Is there a gap in a qutrit chain with the moves 10 ↔ 22 and 11 ↔ 20?

Each site of an infinite chain has the states |0⟩, |1⟩, |2⟩, and H = Σhᵢ, where hᵢ acts on 2 consecutive sites as P₁ + P₂ + (1/2)P₃, with orthogonal projectors on
P₁: 3|10⟩ − |22⟩
P₂: |11⟩ + |20⟩
P₃: the span of |02⟩, |12⟩, |21⟩
Bound Δ, the infimum of the positive spectrum over all finite defects and domain walls between zero-energy states.

All bounds are rounded outwards (lower ones down, upper ones up). The percentage width comes from the printed bounds, as does the percentage after “at least”, which is rounded down.

Up to period 3, the repeating pattern on which no term acts is 0.

Upper bounds. H maps a finite defect in such patterns only to other shapes and positions of it, and any positive level among these is at least Δ. A search of hundreds of defects for low levels gave this example:
- …000 2 000… reaches more than 1000 shapes. Keeping 3, 10, 40, 200, 1000 of them, always adding the narrowest neighbour (widths up to 3, 10, 40, 200, 1000), and minimizing ⟨H²⟩/⟨H⟩, which ignores zero modes, gives Δ ≤ 0.635, 0.576, 0.576, 0.576, 0.576.

On 3 sites, h₁+h₂ splits the strings on which it acts into connected classes:
002 (and 1 more with this spectrum): 1/2
010 022 (and 1 more with this spectrum): [[9,−3], [−3,6]]/10, characteristic polynomial 20x² − 30x + 9, eigenvalues (15 − 3√5)/20, (15 + 3√5)/20
011 020: [[1,1], [1,2]]/2, characteristic polynomial 4x² − 6x + 1, eigenvalues (3 − √5)/4, (3 + √5)/4
021 (and 2 more with this spectrum): 1
100 211 220: [[9,0,−3], [0,10,5], [−3,5,6]]/10, characteristic polynomial 40x³ − 100x² + 68x − 9, eigenvalues 0.174, 0.925, 1.40
102 210 222: [[14,0,−3], [0,14,−3], [−3,−3,2]]/10, characteristic polynomial (5x − 7)(10x² − 16x + 1), eigenvalues (8 − 3√6)/10, 7/5, (8 + 3√6)/10
110 122 200: [[14,−3,5], [−3,6,0], [5,0,5]]/10, characteristic polynomial 40x³ − 100x² + 60x − 9, eigenvalues 0.230, 0.578, 1.69
111 120 201: [[2,1,1], [1,2,0], [1,0,1]]/2, characteristic polynomial 8x³ − 20x² + 12x − 1, eigenvalues 0.0990, 0.777, 1.62
112 202: [[2,1], [1,2]]/2, eigenvalues 1/2, 3/2

A short certificate, checked exactly, is M = 0.4{h₁,h₂} + 0.6{h₂,h₃} + {h₁,h₃} + ΣᵢΣ_P aᵢ(P) g(P) Pᵢ ≥ 0, where h = Σg(P) P:
projector | g | a₁, a₂, a₃ | g − Σa
P₁ | 1 | 0.18, 0.59, 0.07 | 0.16
P₂ | 1 | 0.15, 0.35, 0.34 | 0.16
P₃ | 1/2 | 0.05, 0.28, 0.01 | 0.16
The anticommutators have total weight 1 at each distance up to 2, as in H², and farther terms commute and have products ≥ 0. So the translates of M add up to at most H² − 0.16H, and Δ ≥ 0.16.

Lower bounds. Let εₘ be the least nonzero level of m consecutive terms with open ends. Terms more than 1 apart commute, so their products are ≥ 0, and ‖h‖ ≤ 1. Squaring the block and adding its translates, as Knabe did, then gives Δ ≥ (mεₘ − 1)/(m − 1). Gosset and Mozgunov's weights j(m + 1 − j) on the terms give (75/77)(ε₈ − 1/15) at m = 8. More flexibly, a semidefinite program makes Σᵢⱼhᵢhⱼ/(m − |i − j|) − γΣhᵢ/m + Y⊗1 − 1⊗Y ≥ 0 on the block, where Y acts on the excited states of m − 1 terms, within each class of strings that they connect. Over all translates Y cancels and only distant products are missing, so H² ≥ γH and Δ ≥ γ.
m | largest matrix | εₘ ≥ | in the class of | Knabe | Gosset–Mozgunov | unknowns in Y | γ | seconds
2 | 3 | 0.0651 | 102 | none | none | 5 | fails (≈ −0.32) | 0.02
3 | 5 | 0.1095 | 1010 | none | none | 41 | 0.238 | 0.1
4 | 8 | 0.1583 | 10102 | none | none | 173 | 0.306 | 0.3
5 | 13 | 0.1909 | 000011 | none | 0.0525 | 733 | 0.412 | 0.9
6 | 21 | 0.1909 | 0000011 | 0.0290 | 0.0868 | 3161 | 0.505 | 13
7 | 34 | 0.1909 | 00000011 | 0.0560 | 0.107 | – | not run | 0.8
8 | 55 | 0.1909 | 000000011 | 0.0753 | 0.121 | – | not run | 2

What mattered at m = 5. Each version of that inequality is limited by a worst block state (uncertified), whose products at distance 0, 1, … add up to about the best γ, in units of its energy. With Y = 0 it has ≈0, ≈0, ≈0, 69, 31% of its energy on successive terms, whereas Y forces equal shares.
version | % of its energy in the leading parts of h | products by distance | γ
Y = 0 | P₃: 69, P₂: 31 | 0.6572, −0.5803, ≈0, ≈0, ≈0 | 0.0768
no products beyond distance 1 | P₃: 67, P₁: 33 | 0.666, −0.785 | none
full | P₃: 58, P₁: 42 | 0.709, −0.800, 0.345, 0.085, 0.073 | 0.412

So 0.505 ≤ Δ ≤ 0.576, a width of 12% of the upper bound. The level ε₈ ≤ 0.1910, with ≈0, ≈0, ≈0, ≈0, ≈0, ≈0, 72, 28% of its energy on successive terms, lies at least 62% below Δ: the ends put it inside the bulk gap.